# A lower bound from sets of anticommuting Pauli strings: 6 electrons in 4 orbitals of formaldonitrone with its H4–C–N–O dihedral at 70°

Formaldonitrone (CH₃NO, SMILES C=[NH+][O-]), turned about its C–N bond so that the dihedral H4–C–N–O is 70° (from 0°). Bond lengths in Å: C–N 1.29; N–O 1.24. We keep 6 electrons in 4 atom-centred combinations of RHF/6-31G* orbitals, and freeze the other 18. They are 1 = p(O), 2 = p(C), 3 = p(N), 4 = p′(O). Only the Coulomb integrals (pp|qq) and the larger exchange integrals (pq|pq) are kept, and the mean field of the others is included in h. Off-diagonal elements of h that are smaller than 20 millihartree are dropped.

H = Σ h_pq E_pq + ½ Σ (pq|rs) (E_pq E_rs − δ_qr E_ps), where E_pq = a†_p↑ a_q↑ + a†_p↓ a_q↓. It is defined by these rounded integrals, in units of 10 millihartree, with h_pq = h_qp and (pq|rs) = (qp|rs) = (rs|pq). Any others are zero.
h11 = −309, h22 = −175, h33 = −254, h44 = −307, h13 = −8, h23 = −13, h24 = 4, h34 = −16
(11|11) = 78, (11|22) = 23, (11|33) = 38, (11|44) = 70, (22|22) = 59, (22|33) = 35, (22|44) = 23, (33|33) = 76, (33|44) = 39, (44|44) = 77
(14|14) = 4

Proved bounds are rounded outwards, and the gaps between them come from the printed numbers. Means, estimates and other approximate numbers below are rounded one at a time, so a list of them can miss its exact total in the last digit, and one that shows as zero may just be small. The bounds and gains that are used to compare choices come from unrounded coefficients, so a proof with rounded ones can differ from them. Choices that are combined are tuned again together, so their gains do not simply add.

The aim is to bound the lowest energy E with three up and three down electrons from below, mainly by using which terms of H anticommute.

## Pauli strings

Give each spin orbital a qubit, and write a string as its 4 up qubits, a dot and its 4 down qubits. The Jordan–Wigner mapping turns an occupation into (1 − Z)/2, and a hop a†_p a_q + a†_q a_p into (XZ…ZX + YZ…ZY)/2, running from p to q. With fixed numbers of up and down electrons, exchanging X and Y in a half that has an even number of each, as all of ours do, leaves a string's mean unchanged, and so does exchanging the two halves, in a ground state that is even or odd under reversing all spins. So we may add up the coefficients of such equivalent strings, and later use whichever of them is convenient. Then E is the mean, in that ground state, of
−746.5 + 141 ZIII·IIII + 64.5 IZII·IIII + 104 IIZI·IIII + 138.5 IIIZ·IIII + 11.5 ZZII·IIII + 19 ZIZI·IIII + 33 ZIIZ·IIII + 19.5 ZIII·ZIII + 11.5 ZIII·IZII + 19 ZIII·IIZI + 35 ZIII·IIIZ + 17.5 IZZI·IIII + 11.5 IZIZ·IIII + 14.75 IZII·IZII + 17.5 IZII·IIZI + 11.5 IZII·IIIZ + 19.5 IIZZ·IIII + 19 IIZI·IIZI + 19.5 IIZI·IIIZ + 19.25 IIIZ·IIIZ − 16 XZXI·IIII − 26 IXXI·IIII + 8 IXZX·IIII − 32 IIXX·IIII + 4 XZZX·XZZX

Each string P has P² = 1, so 1 ± P = (1 ± P)²/2 is a square. Bounding every string by itself gives E ≥ −746.5 − 832.5 = −1579.

## A trial state

H is small enough to diagonalize numerically, so we use the ground state and its energy to choose a short trial state, allowing up to nine configurations and 36 determinants in all. For an upper bound, mix these configurations, where |2↑↓2⟩ means a†_1↑ a†_1↓ a†_2↑ a†_3↓ a†_4↑ a†_4↓ acting on the vacuum, and so on:
φ1 = |2↑↓2⟩ − |2↓↑2⟩
φ2 = |2↑2↓⟩ − |2↓2↑⟩
φ3 = |2022⟩
φ4 = |2202⟩
φ5 = |22↑↓⟩ − |22↓↑⟩
φ6 = |2220⟩
φ7 = |↑↓22⟩ − |↓↑22⟩
φ8 = |↑2↓2⟩ − |↓2↑2⟩
φ9 = |↑22↓⟩ − |↓22↑⟩
The determinant |2↑↓2⟩ has the energy −2·309 − 175 − 254 − 2·307 + 78 + 77 + 2·23 + 2·38 + 4·70 + 35 + 2·23 + 2·39 − 2·4 = −953. By the Slater–Condon rules, the lower triangle of ⟨φi|H + 953|φj⟩ is
φ1: 0
φ2: 32, 8
φ3: −26, 8, 24
φ4: −26, 0, 0, 41
φ5: −8, 26, 0, −32, 40
φ6: 0, 8, 0, 0, −32, 74
φ7: 16, 0, 0, 0, 0, 0, 14
φ8: 0, 0, 0, −16, 0, 0, 26, 44
φ9: 0, 0, 0, 0, 16, 0, −8, 32, 148
Take ψ = 20 φ1 − 15 φ2 + 11 φ3 + 13 φ4 + 11 φ5 + 4 φ6 − 6 φ7 + 4 φ8 − 2 φ9. Then ⟨ψ|H + 953|ψ⟩ = −60531 and ⟨ψ|ψ⟩ = 1910, so E ≤ −953 − 60531/1910 ≤ −984.69.

## Using the numbers of electrons

A term c P wastes |c| + c ⟨P⟩, which we work out, like the later slacks and sums of squares, from unrounded means. In ψ, the strings with only Z waste about 550.2, and the others waste 44.1. But the numbers of electrons are fixed, so
M↑ = 2 + ZIII·IIII + IZII·IIII + IIZI·IIII + IIIZ·IIII
is zero. So we can add ½ (M B + B M) for any B, which is the product M B without the pairs of strings that anticommute. Each string in B adds its coefficient to all its products with a single Z, so it can reduce several of them at once. We can also subtract a product (1 ± P)(1 ± P′) of commuting strings, which is a square, and wastes little if one factor nearly vanishes in ψ. We let B have a constant, each single Z and each hop with a nonzero (pq|rr), and allow every product in which P and P′ are single Z, or are ZZ that share a Z. We expect good multiples to cancel the strings whose signs are wrong for ψ, and to leave large ones with the right sign, as the next step will need those. To find the multiples, we don't use ψ, but look ahead, and tune them for a high bound together with sets of anticommuting strings of any size, with a small penalty on the products. We keep those multiples throughout, though others may suit single strings or pairs better. With multiples that were tuned numerically, together with anticommuting sets, adding
M↑ (−53 − 16.5 ZIII·IIII + 5 IZII·IIII − 2.5 IIZI·IIII − 16.5 IIIZ·IIII − 12.75 IIII·ZIII − 8.5 IIII·IZII − 16.5 IIII·IIZI − 13.25 IIII·IIIZ)
and subtracting
6.75(1 + ZIII·IIII)(1 + IIII·ZIII) + 9(1 + ZIII·IIII)(1 + IIII·IIIZ) + 2.25(1 + IZII·IIII)(1 + IIII·IZII) + 0.5(1 + IIZI·IIII)(1 + IIIZ·IIII) + 2.5(1 + IIZI·IIII)(1 + IIII·IIZI) + 6(1 + IIIZ·IIII)(1 + IIII·IIIZ) + 9.75(1 − ZIII·IZII)(1 − ZIII·IIZI) + 10.25(1 + IZZI·IIII)(1 − IZII·IIIZ)
leaves the constant −930 and these strings.

| string | coefficient | mean in ψ |
| --- | --- | --- |
| ZIII·IIII | 7 | −0.94 |
| IIZI·IIII | 7.5 | −0.26 |
| IIIZ·IIII | 4.5 | −0.62 |
| ZIII·IIZI | −0.5 | 0.24 |
| IZII·IZII | 4 | −0.38 |
| IZII·IIZI | −7.5 | 0.28 |
| XZXI·IIII | −16 | 0.20 |
| IXXI·IIII | −26 | 0.70 |
| IXZX·IIII | 8 | −0.48 |
| IIXX·IIII | −32 | 0.52 |
| XZZX·XZZX | 4 | 0.00 |

The products waste about 2.2. Now the strings with only Z waste about 15.9 and the others 44.1, and bounding each by itself gives E ≥ −930 − 117 = −1047.

## Pairs of anticommuting strings

Two strings anticommute when the number of places at which they have different letters, neither of them I, is odd. If all the strings in A = Σ c P anticommute with each other, their cross terms cancel and A² = Σ c². So for any r ≥ √(Σ c²), r + A ≥ (r + A)²/2r ≥ 0, and the whole set costs r in place of Σ |c|. We take r to be that root, rounded up. A small term x that joins a large term z then adds only about x²/2z. So we expect a string whose mean is small to do best with a partner that is large and already has the right sign. A large string can be divided among several sets, and it is best divided in proportion to the sizes of its partners.

Searching numerically through the 26 inequivalent pairs for the best bound, and then dropping any that add little, gives these.

| set | r | slack in ψ |
| --- | --- | --- |
| 7 ZIII·IIII − 10.2 XZXI·IIII | 12.38 | 3.72 |
| −4.5 IZII·IIZI − 4.5 IXXI·IIII | 6.37 | 1.96 |
| 4.5 IIIZ·IIII + 4.2 IXZX·IIII | 6.16 | 1.37 |
| 4 IZII·IZII + 3.8 IXZX·IIII | 5.52 | 2.16 |
| 7.5 IIZI·IIII − 7.5 IIYY·IIII | 10.61 | 4.77 |
| −21.5 IXXI·IIII − 21.5 IIYY·IIII | 30.41 | 4.20 |
| −3 IZII·IIZI − 3 IIII·IIYY | 4.25 | 1.86 |
| −5.8 XZXI·IIII + 4 XZZX·XZZX | 7.05 | 5.89 |

That leaves, outside any set,
−0.5 ZIII·IIZI
whose sizes add up to 0.5, with a slack of about 0.38 in ψ.
Hence E ≥ −930 − 12.38 − 6.37 − 6.16 − 5.52 − 10.61 − 30.41 − 4.25 − 7.05 − 0.5 = −1013.25.

## Larger sets

The same square shows that the means of anticommuting strings obey the uncertainty relation Σ ⟨P⟩² ≤ 1. The bound above, with its best shares, would be reached if each string had the mean −c/r of its set, or ±1 outside any set. A larger set can help only if those means break the relation. Repeat the numerical search, with sets of any size. Its result includes five larger sets. The table has the three with the largest r, and for comparison four random sets, cut to their three largest strings. The last column is what each would add alone to the pairs' bound (computed, not proved).

| source | strings | means that reach the bound | their sum of squares | the same sum in ψ | gain |
| --- | --- | --- | --- | --- | --- |
| the search | IZII·IIZI, IIII·XZXI, IIII·IXXI, IIII·IIYY | 0.71, 0.82, 0.71, 0.71 | 2.18 | 0.88 | 10.3 |
| the search | IIZI·IIII, XZXI·IIII, IXXI·IIII, IIYY·IIII | −0.71, 0.82, 0.71, 0.71 | 2.18 | 0.87 | 10.3 |
| the search | IIIZ·IIII, IXZX·IIII, IIXX·IIII, XZZX·XZZX | −0.73, −0.69, 0.71, −0.57 | 1.82 | 0.88 | 3.1 |
| random | ZIII·IIII, XZXI·IIII, XZZX·XZZX | −0.57, 0.82, −0.57 | 1.32 | 0.93 | 1.5 |
| random | ZIII·IIZI, XZXI·IIII, XZZX·XZZX | 1.00, 0.82, −0.57 | 2.00 | 0.10 | 0.5 |
| random | ZIII·IIZI, IIII·IIXX, XZZX·XZZX | 1.00, 0.71, −0.57 | 1.82 | 0.32 | 0.3 |
| random | IZII·IIZI, IXXI·IIII, IXZX·IIII | 0.71, 0.71, −0.69 | 1.47 | 0.80 | 1.4 |

In full, that search gives these sets.

| set | r | slack in ψ |
| --- | --- | --- |
| 4 IZII·IZII − 3.5 IXXI·IIII + 3.3 IXZX·IIII | 6.26 | 0.69 |
| 7.5 IIZI·IIII − 6.7 XZXI·IIII − 11.2 IXXI·IIII − 13 IIYY·IIII | 19.89 | 1.99 |
| −7.5 IZII·IIZI − 6.7 IIII·XZXI − 11.3 IIII·IXXI − 13.1 IIII·IIYY | 20.02 | 1.86 |
| 7 ZIII·IIII − 2.6 XZXI·IIII + 1.8 XZZX·XZZX | 7.69 | 0.58 |
| 4.5 IIIZ·IIII + 4.7 IXZX·IIII − 5.9 IIXX·IIII + 2.2 XZZX·XZZX | 9.06 | 0.99 |

That leaves, outside any set,
−0.5 ZIII·IIZI
whose sizes add up to 0.5, with a slack of about 0.38 in ψ.
Hence E ≥ −930 − 6.26 − 19.89 − 20.02 − 7.69 − 9.06 − 0.5 = −993.42.

## Result

So −993.42 ≤ E ≤ −984.69 is proved for this Hamiltonian. The window is 8.73 wide (about 87 millihartree). Diagonalizing in floating point gives E ≈ −984.75, which isn't part of the proof.